The spin of four strongly repelling electrons on a six-site cluster with eight bonds

The six sites have one orbital each, and the eight bonds are 1–2–3–4–5–6, 1–5, 2–6 and 4–6. The Hamiltonian is H = −t Σ hᵢⱼ + U Σ nᵢ↑nᵢ↓, where hᵢⱼ = Σσ (c†ᵢσ cⱼσ + h.c.) hops along a bond. Here t = −1, so energies are in units of |t|.

This finite Hubbard model holds four electrons, and E(S) is its lowest energy with total spin S. Which spin does the ground state have at large U, and from which U on can that be proved?

Each U that suffices for the proof is rounded up, as are bounds marked ≤. Ratios come from the printed numbers.

The one-electron levels are −2.22001, −1.61803, −0.23136, 0.61803, 0.71029 and 2.74108. The fully polarized state fills the lowest four, for an energy of −3.4514 at any U. Let T be the hopping, P project on states with no doubly occupied site, and Q = 1 − P. At U = ∞ only PTP is left.

S | multiplets in P | in Q | lowest of T | lowest of PTP
0 | 30 | 75 | −7.6761 | −4.1324
1 | 45 | 60 | −6.2894 | −3.9831
2 | 15 | 0 | −3.4514 | −3.4514

The singlet wins at U = ∞, and since that state feels no repulsion, its energy E* ≈ −4.1324 is an upper bound at every U. For another spin, let γ be the height of PTP above E*, and κ the depth of T below E*, so that Q(H − E*)Q ≥ U − κ. With B = QTP, the Schur complement shows that this spin lies above E* once U > κ + ‖B(PTP − E*)⁻¹B†‖, and more crudely once U > κ + ‖B‖²/γ. For S = 1 the crude value is about 2.1570 + 12.742/0.1493. Keeping all of QHQ gives the exact U at which the spin passes E*. Each value is rounded up and verified (0.02 s in all), and covers every larger U. S = 2 has no states in Q, and stays above E*.

S | κ | γ | ‖B‖² | U that suffices: crude | with the resolvent | with all of QHQ
1 | 2.1570 | 0.1493 | 12.742 | 87.6 | 34.2 | 30.2

So the ground state is a singlet for every U ≥ 30.2. The crude test asks for 2.9 times that, and the resolvent for 1.13 times. The singlet's own energy is lower at finite U, and an upper bound found at one U holds for all smaller U. Using it in place of E* extends the proof a step at a time.

from U | E(0) ≤ | first other spin to reach it | proved down to U
30.2 | −4.4212 | 1 | 11.2
11.2 | −4.8894 | 1 | 4.82
4.82 | −5.6534 | 1 | 1.48
1.48 | −6.7921 | none | 0

Together these prove S = 0 for all U ≥ 0. Uncertified values of E(S) − E*, for the spins that depend on U, are:

U | S = 0 | S = 1
1 | −2.914 | −1.700
2 | −2.415 | −1.348
5 | −1.482 | −0.732
10 | −0.840 | −0.337
20 | −0.434 | −0.090
50 | −0.175 | 0.060
100 | −0.087 | 0.104

Other electron numbers N < 6 go the same way.

N | E* | other S | κ | γ | ‖B‖² | U with the resolvent | with all of QHQ
2 | −3.8380 (S = 1) | 0 | 0.6020 | 0.2890 | 11.18 | 11.6 | 7.11
3 | −4.5142 (S = 1/2) | 3/2 | −0.4448 | 0.4448 | 0.00 | 0 | 0
5 | −2.7411 (S = 5/2) | 1/2 | 5.1663 | 0.2451 | 17.40 | 51.5 | 46
5 | the same | 3/2 | 2.9303 | 0.1012 | 12.09 | 41.5 | 37.9